OH⁷⁺ at a bond length of 0.25: a two-sided bound from Temple's inequality, with a James–Coolidge function

Electrons 1 and 2 move around two fixed nuclei on the z axis: A, of charge 8, at z = −0.125, and B, of charge 1, at z = 0.125. Electron 1's distances from them are a₁ and b₁, electron 2's are a₂ and b₂, u is the distance between the electrons, and ∇ acts on the coordinates of both. E is the ground-state energy. In atomic units, without the constant Coulomb energy between A and B,
  H = −∇²/2 + V, with V = −8/a₁ − 8/a₂ − 1/b₁ − 1/b₂ + 1/u.
The task is to bound E from both sides, without a basis set. Proved bounds are rounded outwards at each step, starting from unrounded values, and the window comes from the printed bounds.

Use the prolate spheroidal coordinates λ₁ = (a₁ + b₁)/0.25 and μ₁ = (a₁ − b₁)/0.25, let p₁ = λ₁² − μ₁², and likewise for electron 2, so that V = 1/u − 72λ₁/p₁ − 72λ₂/p₂ + 56μ₁/p₁ + 56μ₂/p₂. The ground state is unique and positive, so it is a function of λ₁, μ₁, λ₂, μ₂ and u that is symmetric in 1 and 2. With Δ = ∇²,
  |∇λ₁|² = 64(λ₁² − 1)/p₁, |∇μ₁|² = 64(1 − μ₁²)/p₁, |∇u|² = 2, Δλ₁ = 128λ₁/p₁, Δμ₁ = −128μ₁/p₁, Δu = 4/u,
  ∇λ₁·∇u = (λ₁(p₁ − λ₂² − μ₂² + 64u²) + 2λ₂μ₁μ₂)/(2up₁),
  ∇μ₁·∇u = −(μ₁(−p₁ − λ₂² − μ₂² + 64u²) + 2λ₁λ₂μ₂)/(2up₁),
and likewise with 1 and 2 exchanged. The other products of gradients are 0.

Let E₁ be the next level among states of this form. On these states (H − E)(H − E₁) ≥ 0, as no level lies between. For a trial state with mean ⟨H⟩ < E₁ and variance σ² = ⟨H²⟩ − ⟨H⟩², that gives
  ⟨H⟩ − σ²/(E₁ − ⟨H⟩) ≤ E ≤ ⟨H⟩ (Temple's inequality).
E₁ may be replaced by a proved lower bound that is still above ⟨H⟩, but not by a variational estimate, which is too high. So first bound E₁ from below.

Leaving out the repulsion can only lower each level, and leaves sums of two orbital energies. The two orbitals have opposite angular momenta about the axis, and a larger angular momentum costs more. The lowest such state of this form is 1σ², and every other is at least as high as 1σ2σ or 1π².

To bound the orbital energies from below, let T = (k² − ∇²)/2 for one electron, and let −U be its attraction to the nuclei. By the Birman–Schwinger principle, it has as many levels below −k²/2 as kT⁻¹U has eigenvalues above k. For one nucleus of charge Z, that operator's eigenvalues are Z/n, and its eigenfunctions are the Sturmians of shell n, which are hydrogen-like orbitals that all have the exponent k. Keep the shells n ≤ N on each nucleus, and raise its other eigenvalues to Z/(N + 1). The result is the constant 9/(N + 1) plus an operator of finite rank, whose eigenvalues come from the Sturmians' overlaps, such as (1 + kR) exp(−kR) for two 1s Sturmians a distance R apart. Solving for k, separately for each parity in x and y, gives these lower bounds:
  orbital | N = 1 | N = 2 | N = 3
  1σ | −36.79 | −36.19 | −36.02
  2σ | −11.35 | −10.69 | −10.62
  1π | −10.13 | −9.92 | −9.89
Those for N = 3 were verified in interval arithmetic. They give −46.64 for 1σ2σ and −19.78 for 1π², which proves E₁ ≥ −46.64.

Now take ψ = P exp(−S), with P a polynomial and S = α(λ₁ + λ₂) + β(μ₁ + μ₂). Then
  Hψ = (WP + ∇S·∇P − ΔP/2) exp(−S), with W = V + ΔS/2 − |∇S|²/2.
If every term of P has a factor 1 + u/2 or u², the pole 1/u cancels. The variance is the mean square of Hψ/ψ − ⟨H⟩, the deviation of the local energy. The tables of regions show where that is large, but do not steer the search. Each round screens the unused terms in a fixed list of 46, with rough integrals and exponents. It shortlists the three that look best and, at random, up to three that look poorer, optimizes these more accurately, and keeps whichever gives the least σ². From round 4 on, it also keeps the runner-up, not counting near-ties, if that cuts σ² by a further 12% or so. For each state that is kept, P is optimized again after S is rounded. These rounds are only computed, and the last state is then treated rigorously.

Start with S = 1.04(λ₁ + λ₂) + 0.95(μ₁ + μ₂) and P = 1 + u/2.
Then ⟨H⟩ ≈ −66.74 and σ² ≈ 6.3. Temple's correction is about 6.3/20 ≈ 0.32.

Round 1. Of five regions, which may overlap, these have the largest shares of the variance:
  region | probability | share of σ² | mean deviation there
  u < 0.2 | 31% | 36% | −0.5
  an electron within 0.05 of a nucleus | 9% | 34% | −0.9
  μ₁μ₂ > 0.4 | 30% | 29% | −0.4
With the parameters that minimize σ² for each shortlisted term:
  term | its coefficient | ⟨H⟩ | σ²
  (1 + u/2)(λ₁μ₂ + λ₂μ₁) | −0.0081 | −66.74 | 6.08
  (1 + u/2)(λ₁μ₂² + λ₂μ₁²) | 0.014 | −66.77 | 3.80
  (1 + u/2)(λ₁μ₁ + λ₂μ₂) | no gain (meaning under about 1%)
  (1 + u/2)(λ₁μ₁² + λ₂μ₂²) | 0.026 | −66.75 | 4.24
  (1 + u/2)(μ₁² + μ₂²) | 0.039 | −66.77 | 3.30
  u³(μ₁²μ₂ + μ₁μ₂²) | no gain
Keep (1 + u/2)(μ₁² + μ₂²). Rounded, S = 1.03(λ₁ + λ₂) + 0.9(μ₁ + μ₂) and P = (1 + u/2)(1 + 0.04(μ₁² + μ₂²)).
Then ⟨H⟩ ≈ −66.76 and σ² ≈ 3.3. Temple's correction is about 3.3/20 ≈ 0.17.

Round 2. Of five regions, which may overlap, these have the largest shares of the variance:
  region | probability | share of σ² | mean deviation there
  u < 0.2 | 30% | 43% | −1.3
  an electron over 0.3 from both nuclei | 23% | 21% | 0.1
  μ₁μ₂ > 0.4 | 29% | 30% | −0.6
With the parameters that minimize σ² for each shortlisted term:
  term | its coefficient | ⟨H⟩ | σ²
  u² | −0.43 | −66.78 | 1.25
  u²(λ₁ + λ₂) | −0.058 | −66.77 | 2.20
  u²(μ₁ + μ₂) | 0.22 | −66.77 | 2.24
  (1 + u/2)(μ₁ + μ₂) | no gain
Keep u². Rounded, S = 1.02(λ₁ + λ₂) + 0.9(μ₁ + μ₂) and P = (1 + u/2)(1 + 0.043(μ₁² + μ₂²)) − 0.4u².
Then ⟨H⟩ ≈ −66.78 and σ² ≈ 1.3. Temple's correction is about 1.3/20 ≈ 0.065.

Round 3. Of five regions, which may overlap, these have the largest shares of the variance:
  region | probability | share of σ² | mean deviation there
  u < 0.2 | 31% | 41% | −0.2
  an electron within 0.05 of a nucleus | 9% | 26% | −0.7
  μ₁μ₂ > 0.4 | 30% | 29% | 0.2
With the parameters that minimize σ² for each shortlisted term:
  term | its coefficient | ⟨H⟩ | σ²
  (1 + u/2)(λ₁³ + λ₂³) | 0.00074 | −66.783 | 1.06
  u³ | 0.46 | −66.783 | 0.974
  u³(μ₁ + μ₂) | no gain
  u²(λ₁ + λ₂) | 0.051 | −66.783 | 1.06
Keep u³. Rounded, S = 1.02(λ₁ + λ₂) + 0.9(μ₁ + μ₂) and P = (1 + u/2)(1 + 0.043(μ₁² + μ₂²)) − 0.7u² + 0.5u³.
Then ⟨H⟩ ≈ −66.782 and σ² ≈ 0.99. Temple's correction is about 0.99/20 ≈ 0.050.

Round 4. Of five regions, which may overlap, these have the largest shares of the variance:
  region | probability | share of σ² | mean deviation there
  u < 0.2 | 31% | 38% | 0.3
  an electron within 0.05 of a nucleus | 9% | 30% | −0.5
  μ₁μ₂ > 0.4 | 30% | 30% | 0.3
With the parameters that minimize σ² for each shortlisted term:
  term | its coefficient | ⟨H⟩ | σ²
  (1 + u/2)(μ₁³ + μ₂³) | 0.0086 | −66.783 | 0.804
  u²(λ₁μ₁μ₂ + λ₂μ₁μ₂) | no gain
  (1 + u/2)(λ₁μ₁² + λ₂μ₂²) | −0.010 | −66.784 | 0.870
  (1 + u/2)(λ₁²μ₁ + λ₂²μ₂) | 0.0014 | −66.784 | 0.953
  (1 + u/2)(λ₁μ₁ + λ₂μ₂) | 0.010 | −66.786 | 0.869
The table's best two together give σ² ≈ 0.610.
Keep (1 + u/2)(μ₁³ + μ₂³) and (1 + u/2)(λ₁μ₁ + λ₂μ₂). Rounded, S = 1.012(λ₁ + λ₂) + 0.913(μ₁ + μ₂) and P = (1 + u/2)(1 + 0.054(μ₁² + μ₂²) + 0.011(μ₁³ + μ₂³) + 0.015(λ₁μ₁ + λ₂μ₂)) − 0.7u² + 0.41u³.
Then ⟨H⟩ ≈ −66.785 and σ² ≈ 0.63. Temple's correction is about 0.63/20 ≈ 0.032.

Round 5. Of five regions, which may overlap, these have the largest shares of the variance:
  region | probability | share of σ² | mean deviation there
  u < 0.2 | 31% | 46% | 0.3
  an electron over 0.3 from both nuclei | 22% | 33% | −0.6
  μ₁μ₂ > 0.4 | 29% | 44% | 0.2
With the parameters that minimize σ² for each shortlisted term:
  term | its coefficient | ⟨H⟩ | σ²
  (1 + u/2)(λ₁²μ₁ + λ₂²μ₂) | −0.0041 | −66.788 | 0.532
  (1 + u/2)(λ₁³ + λ₂³) | 0.00051 | −66.788 | 0.518
  (1 + u/2)(λ₁μ₁μ₂ + λ₂μ₁μ₂) | no gain
  (1 + u/2)(λ₁² + λ₂²) | 0.0041 | −66.789 | 0.496
  u²(μ₁³ + μ₂³) | no gain
Keep (1 + u/2)(λ₁² + λ₂²). Rounded, S = 1.023(λ₁ + λ₂) + 0.913(μ₁ + μ₂) and P = (1 + u/2)(1 + 0.055(μ₁² + μ₂²) + 0.011(μ₁³ + μ₂³) + 0.016(λ₁μ₁ + λ₂μ₂) + 0.004(λ₁² + λ₂²)) − 0.7u² + 0.33u³.
Then ⟨H⟩ ≈ −66.788 and σ² ≈ 0.51. Temple's correction is about 0.51/20 ≈ 0.026.

Round 6. With the parameters that minimize σ² for each shortlisted term:
  term | its coefficient | ⟨H⟩ | σ²
  (1 + u/2)(λ₁λ₂μ₁ + λ₁λ₂μ₂) | no gain
  u⁴ | −0.47 | −66.789 | 0.455
  (1 + u/2)(λ₁²λ₂ + λ₁λ₂²) | −0.00055 | −66.790 | 0.430
  λ₁λ₂(1 + u/2) | −0.0036 | −66.789 | 0.449
  (1 + u/2)(λ₁ + λ₂) | 0.099 | −66.790 | 0.401
Keep (1 + u/2)(λ₁ + λ₂). Rounded, S = 1.1(λ₁ + λ₂) + 0.915(μ₁ + μ₂) and P = (1 + u/2)(1 + 0.073(μ₁² + μ₂²) + 0.016(μ₁³ + μ₂³) + 0.025(λ₁μ₁ + λ₂μ₂) + 0.009(λ₁² + λ₂²) + 0.1(λ₁ + λ₂)) − u² + 0.5u³.
Then ⟨H⟩ ≈ −66.790 and σ² ≈ 0.41. Temple's correction is about 0.41/20 ≈ 0.021.

Round 7. Of five regions, which may overlap, these have the largest shares of the variance:
  region | probability | share of σ² | mean deviation there
  u < 0.2 | 31% | 55% | 0.1
  an electron within 0.05 of a nucleus | 9% | 30% | −0.2
  μ₁μ₂ > 0.4 | 29% | 46% | within ±0.05
With the parameters that minimize σ² for each shortlisted term:
  term | its coefficient | ⟨H⟩ | σ²
  u³(μ₁²μ₂ + μ₁μ₂²) | no gain
  (1 + u/2)(λ₁λ₂μ₁ + λ₁λ₂μ₂) | −0.0051 | −66.790 | 0.337
  (1 + u/2)(λ₁²μ₂ + λ₂²μ₁) | −0.0013 | −66.790 | 0.361
  u²(μ₁²μ₂ + μ₁μ₂²) | 0.030 | −66.790 | 0.395
  u³(λ₁μ₁ + λ₂μ₂) | no gain
  (1 + u/2)(λ₁μ₂² + λ₂μ₁²) | 0.0039 | −66.790 | 0.364
Keep (1 + u/2)(λ₁λ₂μ₁ + λ₁λ₂μ₂). Rounded, S = 1.12(λ₁ + λ₂) + 0.91(μ₁ + μ₂) and P = (1 + u/2)(1 + 0.077(μ₁² + μ₂²) + 0.015(μ₁³ + μ₂³) + 0.03(λ₁μ₁ + λ₂μ₂) + 0.011(λ₁² + λ₂²) + 0.122(λ₁ + λ₂) − 0.005(λ₁λ₂μ₁ + λ₁λ₂μ₂)) − 1.1u² + 0.6u³.
Then ⟨H⟩ ≈ −66.790 and σ² ≈ 0.35. Temple's correction is about 0.35/20 ≈ 0.018.

Round 8. With the parameters that minimize σ² for each shortlisted term:
  term | its coefficient | ⟨H⟩ | σ²
  μ₁μ₂u³ | −0.10 | −66.791 | 0.331
  u⁴ | −0.69 | −66.791 | 0.313
Two more, within 2% of the best, are left out of the table.
Keep u⁴. Rounded, S = 1.12(λ₁ + λ₂) + 0.91(μ₁ + μ₂) and P = (1 + u/2)(1 + 0.077(μ₁² + μ₂²) + 0.015(μ₁³ + μ₂³) + 0.03(λ₁μ₁ + λ₂μ₂) + 0.011(λ₁² + λ₂²) + 0.12(λ₁ + λ₂) − 0.00524(λ₁λ₂μ₁ + λ₁λ₂μ₂)) − 1.2u² + 1.26u³ − 0.694u⁴.
Then ⟨H⟩ ≈ −66.791 and σ² ≈ 0.33. Temple's correction is about 0.33/20 ≈ 0.017.

Round 9. Of five regions, which may overlap, these have the largest shares of the variance:
  region | probability | share of σ² | mean deviation there
  u < 0.2 | 31% | 55% | 0.1
  an electron within 0.05 of a nucleus | 9% | 36% | within ±0.05
  μ₁μ₂ > 0.4 | 29% | 51% | 0.1
With the parameters that minimize σ² for each shortlisted term:
  term | its coefficient | ⟨H⟩ | σ²
  (1 + u/2)(λ₁μ₁μ₂ + λ₂μ₁μ₂) | −0.0019 | −66.791 | 0.308
  μ₁μ₂u³ | −0.12 | −66.791 | 0.305
  u²(μ₁ + μ₂) | 0.066 | −66.791 | 0.296
  u⁴(μ₁ + μ₂) | 0.15 | −66.791 | 0.304
Two more, within 2% of the best, are left out of the table.
Keep u²(μ₁ + μ₂). Rounded, S = 1.13(λ₁ + λ₂) + 0.91(μ₁ + μ₂) and P = (1 + u/2)(1 + 0.077(μ₁² + μ₂²) + 0.014(μ₁³ + μ₂³) + 0.032(λ₁μ₁ + λ₂μ₂) + 0.0134(λ₁² + λ₂²) + 0.132(λ₁ + λ₂) − 0.007(λ₁λ₂μ₁ + λ₁λ₂μ₂)) − 1.2u² + 1.2u³ − 0.65u⁴ + 0.07u²(μ₁ + μ₂).
Then ⟨H⟩ ≈ −66.790 and σ² ≈ 0.31. Temple's correction is about 0.31/20 ≈ 0.016.

Round 10. With the parameters that minimize σ² for each shortlisted term:
  term | its coefficient | ⟨H⟩ | σ²
  λ₁λ₂(1 + u/2) | −0.0067 | −66.791 | 0.288
  (1 + u/2)(λ₁μ₂ + λ₂μ₁) | −0.013 | −66.791 | 0.257
  (1 + u/2)(λ₁μ₂² + λ₂μ₁²) | 0.0040 | −66.791 | 0.269
  (1 + u/2)(μ₁²μ₂ + μ₁μ₂²) | no gain
  u²(μ₁²μ₂ + μ₁μ₂²) | no gain
One more, within 2% of the best, is left out of the table.
Keep (1 + u/2)(λ₁μ₂ + λ₂μ₁). Rounded, S = 1.11(λ₁ + λ₂) + 0.89(μ₁ + μ₂) and P = (1 + u/2)(1 + 0.07(μ₁² + μ₂²) + 0.012(μ₁³ + μ₂³) + 0.016(λ₁μ₁ + λ₂μ₂) + 0.01(λ₁² + λ₂²) + 0.097(λ₁ + λ₂) − 0.002(λ₁λ₂μ₁ + λ₁λ₂μ₂) − 0.014(λ₁μ₂ + λ₂μ₁)) − u² + 1.2u³ − 0.7u⁴ + 0.14u²(μ₁ + μ₂).
Then ⟨H⟩ ≈ −66.791 and σ² ≈ 0.27. Temple's correction is about 0.27/20 ≈ 0.014.

Round 11. Of five regions, which may overlap, these have the largest shares of the variance:
  region | probability | share of σ² | mean deviation there
  u < 0.2 | 31% | 53% | 0.1
  an electron within 0.05 of a nucleus | 9% | 31% | −0.1
  μ₁μ₂ > 0.4 | 29% | 44% | 0.1
With the parameters that minimize σ² for each shortlisted term:
  term | its coefficient | ⟨H⟩ | σ²
  λ₁λ₂(1 + u/2) | no gain
  u²(λ₁λ₂μ₁ + λ₁λ₂μ₂) | −0.010 | −66.791 | 0.246
  u²(λ₁μ₁ + λ₂μ₂) | −0.056 | −66.791 | 0.230
  (1 + u/2)(λ₁μ₁μ₂ + λ₂μ₁μ₂) | −0.0023 | −66.791 | 0.246
  λ₁λ₂u² | 0.0097 | −66.791 | 0.250
Keep u²(λ₁μ₁ + λ₂μ₂). Rounded, S = 1.1(λ₁ + λ₂) + 0.89(μ₁ + μ₂) and P = (1 + u/2)(1 + 0.066(μ₁² + μ₂²) + 0.011(μ₁³ + μ₂³) + 0.016(λ₁μ₁ + λ₂μ₂) + 0.0079(λ₁² + λ₂²) + 0.087(λ₁ + λ₂) + 0.0004(λ₁λ₂μ₁ + λ₁λ₂μ₂) − 0.018(λ₁μ₂ + λ₂μ₁)) − 0.9u² + u³ − 0.65u⁴ + 0.23u²(μ₁ + μ₂) − 0.05u²(λ₁μ₁ + λ₂μ₂).
Then ⟨H⟩ ≈ −66.791 and σ² ≈ 0.24. Temple's correction is about 0.24/20 ≈ 0.012.

Round 12. With the parameters that minimize σ² for each shortlisted term:
  term | its coefficient | ⟨H⟩ | σ²
  (1 + u/2)(λ₁²λ₂ + λ₁λ₂²) | no gain
  u²(λ₁²μ₁ + λ₂²μ₂) | 0.022 | −66.791 | 0.205
  μ₁μ₂(1 + u/2) | −0.0080 | −66.791 | 0.215
  (1 + u/2)(λ₁μ₁μ₂ + λ₂μ₁μ₂) | −0.0028 | −66.791 | 0.214
The table's best two together give σ² ≈ 0.180.
Keep u²(λ₁²μ₁ + λ₂²μ₂) and (1 + u/2)(λ₁μ₁μ₂ + λ₂μ₁μ₂). Rounded, S = 1.1(λ₁ + λ₂) + 0.89(μ₁ + μ₂) and P = (1 + u/2)(1 + 0.066(μ₁² + μ₂²) + 0.011(μ₁³ + μ₂³) + 0.016(λ₁μ₁ + λ₂μ₂) + 0.009(λ₁² + λ₂²) + 0.087(λ₁ + λ₂) + 0.0024(λ₁λ₂μ₁ + λ₁λ₂μ₂) − 0.023(λ₁μ₂ + λ₂μ₁) − 0.004(λ₁μ₁μ₂ + λ₂μ₁μ₂)) − u² + 0.92u³ − 0.5u⁴ + 0.38u²(μ₁ + μ₂) − 0.19u²(λ₁μ₁ + λ₂μ₂) + 0.024u²(λ₁²μ₁ + λ₂²μ₂).
Then ⟨H⟩ ≈ −66.791 and σ² ≈ 0.19. Temple's correction is about 0.19/20 ≈ 0.0095.
One more round still finds a gain, but only 12 rounds were planned, so stop here.

For the last state kept, Neumann's expansion of 1/u reduces the integrals to one dimension, where they were enclosed in interval arithmetic. One term of (Hψ)² has a factor 1/u², which that expansion can't treat. It is the square of a vector's component along the line between the electrons, and where they are close it was bounded by the whole vector's square, which adds a little to the variance. The result is ⟨H⟩ ≈ −66.790956 and σ² ≤ 0.189. Temple's correction is at most 0.189/20.1 ≤ 0.00941, which proves −66.80037 ≤ E ≤ −66.79095, a window of 0.0094.